The one-dimensional soft-Coulomb model of [Li–He–H]²⁺

Four electrons on a continuous line repel by w(r) = 1/√(r² + 0.25), in atomic units. Fixed nuclei of charges 3, 2 and 1 at x = −3.5, −0.5 and 3.5 attract each with v(x) = −3/√((x + 3.5)² + 0.25) − 2/√((x + 0.5)² + 0.25) − 1/√((x − 3.5)² + 0.25). E is the lowest singlet. Nuclear repulsion is not included.

Bounds, including those on v, orbital energies and Onsager's cost, are rounded outwards (lower ones down, upper ones up). Gaps and the percentage recovered come from the printed numbers.

Cutting the line at ±9 with Neumann conditions can only lower E, and v ≥ −0.859 outside. With one, two, three or four electrons out there, their repulsion dropped and the rest bounded as below, the energy is at least −12.039 − 0.859 = −12.898, −8.830 − 2 × 0.859 = −10.548, −5.104 − 3 × 0.859 = −7.681 or −4 × 0.859 = −3.436. So a lower bound for |x| < 9 holds on the whole line, up to −12.898.

At the nuclei, v(−3.5) = −6 − 2/√9.25 − 1/√49.25 = −6.800, v(−0.5) = −3/√9.25 − 4 − 1/√16.25 = −5.234 and v(3.5) = −3/√49.25 − 2/√16.25 − 2 = −2.924. Inside the cuts, orbitals 1 to 6 have energies of at least −5.104, −3.973, −2.971, −2.275, −2.123, −1.698. Dropping w gives E ≥ −2 × 5.104 − 2 × 3.973 = −18.154.

Onsager: w is positive definite, so the four electrons with countercharges 1.6, 1.3 and 0.2 at −3.5, −0.5 and 3.5 have energy ≥ 0, self-terms included. In place of their repulsion, v becomes −1.4/√((x + 3.5)² + 0.25) − 0.7/√((x + 0.5)² + 0.25) − 0.8/√((x − 3.5)² + 0.25), at a cost of ½(4 + 1.6² + 1.3² + 0.2²)w(0) + 2.08w(3) + 0.26w(4) + 0.32w(7) ≤ 9.084. The new levels inside the cuts give E ≥ −2 × 2.125 − 2 × 1.456 − 9.084 = −16.246, recovering 45% of w's effect (about 4.20).

A preliminary trial state gives E ≤ −13.94. Bazley's inequality w ≥ P[P(w + c)⁻¹P]⁻¹P − c holds for any projection P and shift c > 0. If P keeps the orbital products with energy under the cutoff −13.94 + 6c, all others stay at or above −13.94, and a finite matrix gives the bound. Projected singly, the pairs in the orbitals (1,1,2,2), even or odd under exchange, would trade means for harmonic means:
pair | number | ⟨w⟩ | 1/⟨1/(w + 0.2)⟩ − 0.2
(1,1) even | 1 | 1.452 | 1.315
(1,2) odd | 3 | 0.391 − 0.009 ≈ 0.382 | 0.359
(1,2) even | 1 | 0.391 + 0.009 ≈ 0.400 | 0.364
(2,2) even | 1 | 1.328 | 1.139
First order is about −18.154 + 1.452 + 3 × 0.382 + 0.400 + 1.328 ≈ −13.828. The cutoff −12.74 keeps 85 singlets and gives −14.041. The best trial state's main configurations in the first eight orbitals have these uncertified weights.
orbitals | energy | in that matrix's lowest state | in the best trial state
(1,1,2,2) | −2 × 5.104 − 2 × 3.973 = −18.154 | 0.9427 | 0.9338
(1,1,2,4) | −2 × 5.104 − 3.973 − 2.275 = −16.456 | 0.0245 | 0.0258
(1,1,2,3) | −2 × 5.104 − 3.973 − 2.971 = −17.152 | 0.0086 | 0.0077
(1,1,2,6) | −2 × 5.104 − 3.973 − 1.698 = −15.879 | 0.0057 | 0.0067
(1,2,2,3) | −5.104 − 2 × 3.973 − 2.971 = −16.021 | 0.0049 | 0.0044
(1,2,2,4) | −5.104 − 2 × 3.973 − 2.275 = −15.325 | 0.0024 | 0.0031
(1,2,2,6) | −5.104 − 2 × 3.973 − 1.698 = −14.748 | 0.0014 | 0.0021
all others | – | 0.0098 | 0.0164

Rayleigh–Ritz with walls at ±9 gives upper bounds, and gaps are relative to w's effect, 4.20.
c | cutoff | Neumann states | lower | upper | gap | time
0.2 | −12.74 | 85 | −14.041 | −13.944 | 2.3% | 70 ms
0.5 | −10.94 | 267 | −14.000 | −13.952 | 1.1% | 0.13 s
1 | −7.94 | 1177 | −13.975 | −13.957 | 0.43% | 0.79 s
So −13.975 ≤ E ≤ −13.957. The trial state has ⟨Σw⟩ ≈ 4.04 and largest natural occupations 1.994, 1.984, 0.014, 0.006, with 2.02818, 1.95546 and 0.01636 electrons nearest to x = −3.5, −0.5 and 3.5.

Moving the three nuclei gives:
spacings | nuclear repulsion | that plus E
2, 3 | 6w(2) + 2w(3) + 3w(5) = 4.1650 | [−11.004, −10.974]
2.5, 3.5 | 6w(2.5) + 2w(3.5) + 3w(6) = 3.4174 | [−11.065, −11.035]
3, 4 | 6w(3) + 2w(4) + 3w(7) = 2.8964 | [−11.079, −11.060]
3.5, 4.5 | 6w(3.5) + 2w(4.5) + 3w(8) = 2.5131 | [−11.102, −11.069]
4.5, 5.5 | 6w(4.5) + 2w(5.5) + 3w(10) = 1.9869 | [−11.131, −11.080]